Sturmian bounds for H₇⁶⁺ as a heptagon

Nuclei 1–7, each of charge 1, are fixed in order around a regular heptagon of side 4 about the origin of the xy plane, with 1 on the x axis. An electron in ℝ³, at distances r₁, …, r₇ from them, has H = −½Δ − 1/r₁ − … − 1/r₇ in atomic units. We enclose its ground energy E.

Bounds are rounded outwards (lower ones down, upper ones up). Gaps come from the printed bounds.

The point group D₇h makes all 7 sites equivalent. The table gives the distances Rᵢⱼ, the potential of the other charges Zⱼ, and ⟨H⟩ (rounded up) in each nucleus's own 1s orbital. Distances, overlaps and matrices are shown rounded, but used unrounded.
site | to 1 | to 2 | to 3 | to 4 | to 5 | to 6 | to 7 | Σ Zⱼ/Rᵢⱼ | 1s energy
1 | 0 | 4 | 7.21 | 8.99 | 8.99 | 7.21 | 4 | 1.00 | −1.49
Site 1 gives E ≤ −1.49, and merging all 7 units of charge gives E ≥ −24.5.

In the inner product of −½Δ + k²/2, k/rᵢ = Σₙ Pᵢₙ/n, where Pᵢₙ projects on the n² Sturmians of shell n about site i (hydrogen orbitals, all with exponent k). So H ≥ −k²/2 exactly when K = Σ ZᵢPᵢₙ/n is at most k (Birman–Schwinger). Past shell N, replacing 1/n by 1/(N+1) raises K and gives a lower bound on E, while replacing it by 0 gives an upper bound. As Σₙ Pᵢₙ = 1, either leaves a finite matrix.

For N = 1, K ≤ 3.5 + ½Σ ZᵢPᵢ₁, and that sum's nonzero eigenvalues are those of Mᵢⱼ = S(Rᵢⱼ)Zⱼ, with the overlap S(R) = (1+kR)e^(−kR). For a positive v, the top one lies between the least and greatest (Mv)ᵢ/vᵢ (Collatz–Wielandt). At k = 4.1, S(4) = 1.3×10⁻⁶ and the rest are under 0.0005. Each row sums to 1 + 2×1.3×10⁻⁶ + …, which unrounded is at most 1.001. So K ≤ 3.5 + 1.001/2 ≤ 4.1, and E ≥ −8.405.
For the upper bound, K ≥ Σ ZᵢPᵢ₁. At k = 1.1, S(4) = 0.066, S(7.21) = 0.0032 and S(8.99) = 0.00055. Each row sums to 1 + 2×0.066 + 2×0.0032 + 2×0.00055, which unrounded is at least 1.140. So K reaches 1.140 ≥ 1.1, and E ≤ −0.605.

For N = 2, K ≤ 7/3 + Σ Zᵢ(2Pᵢ₁/3 + Pᵢ₂/6). The ground state is positive, hence symmetric, which leaves 3 functions: the 1s, the 2s and the 2p that points away from the centroid, each summed over equivalent sites and divided by the root of their number. With w = kR, overlaps along a bond are e^(−w) times −2w²/3 (1s, 2s), 1+w−2w²/3+w³/3 (2s, 2s), 2w(1+w)/3 (1s, facing 2p), w(1+w−w²)/3 (2s, facing 2p), 1+w−w³/3 (parallel 2pσ) and 1+w+w²/3 (2pπ). At k = 3.05, let G be the Gram matrix, and d be 3.05 − 7/3 divided by 2Zᵢ/3 or Zᵢ/6. Then G ≤ diag(d) proves K ≤ k.
G | 1s | 2s | 2p | d
1s | 1.000 | −0.001 | −0.0005 | 1.075
2s | −0.001 | 1.005 | 0.002 | 4.3
2p | −0.0005 | 0.002 | 1.002 | 4.3
diag(d) − G has the positive pivots 0.0749, 3.29 and 3.30, so E ≥ −4.65125.

More shells, with k tuned, give these bounds in interval arithmetic. Only functions invariant under D₇h are needed, as the ground state is positive.
N | functions | tail 7/(N+1) | lower | upper | gap/(−E) | time
1 | 1 | 7/2 | −8.01 | −0.63 | 464% | 10 ms
2 | 3 | 7/3 | −4.51 | −0.73 | 238% | 10 ms
3 | 7 | 7/4 | −3.13 | −0.90 | 140% | 10 ms
4 | 13 | 7/5 | −2.44 | −1.07 | 86% | 10 ms
6 | 34 | 1 | −1.86 | −1.35 | 32% | 10 ms
8 | 70 | 7/9 | −1.68 | −1.49 | 12% | 20 ms
12 | 203 | 7/13 | −1.615 | −1.570 | 2.8% | 70 ms
16 | 444 | 7/17 | −1.604 | −1.585 | 1.2% | 0.3 s
20 | 825 | 1/3 | −1.6000 | −1.5909 | 0.57% | 1.0 s
From N = 12 to 20 the gap falls like N^−3.1. The upper bound passes site 1's −1.49 by N = 12. An uncertified Ritz calculation in 337 Gaussians gives −1.5963.

A cut only misprices the weight beyond it. Here, uncertified, are the N = 20 trial state's weights ⟨Pᵢₙ⟩ in percent, the Gaussians' ⟨1/rᵢ⟩ = −∂E/∂Zᵢ, and the same derivative of the N = 2 lower bound.
site | n=1 | 2 | 3 | 4 | 5 | 6 | 7 | 8 | 9 | 10 | n>10 | ⟨1/rᵢ⟩ | at N=2
1 | 8.8 | 6.1 | 6.2 | 9.3 | 11.7 | 10.3 | 10.1 | 11.8 | 9.4 | 4.7 | 11.6 | 0.278 | 1.29
So ⟨−½Δ⟩ ≈ −1.596 + 7×0.278 ≈ 0.35.

Multiplying every length by t, at N = 20, with the nuclear repulsion U ≥ 3.500/t:
t | E | gap/(−E) | E + U at least
0.25 | [−4.9403, −4.9390] | 0.026% | 9.05
0.5 | [−2.8169, −2.8147] | 0.078% | 4.18
0.75 | [−2.0137, −2.0092] | 0.22% | 2.65
1 | [−1.6000, −1.5909] | 0.57% | 1.90
1.25 | [−1.357, −1.339] | 1.3% | 1.44
1.5 | [−1.203, −1.174] | 2.5% | 1.13
2 | [−1.032, −0.971] | 6.3% | 0.718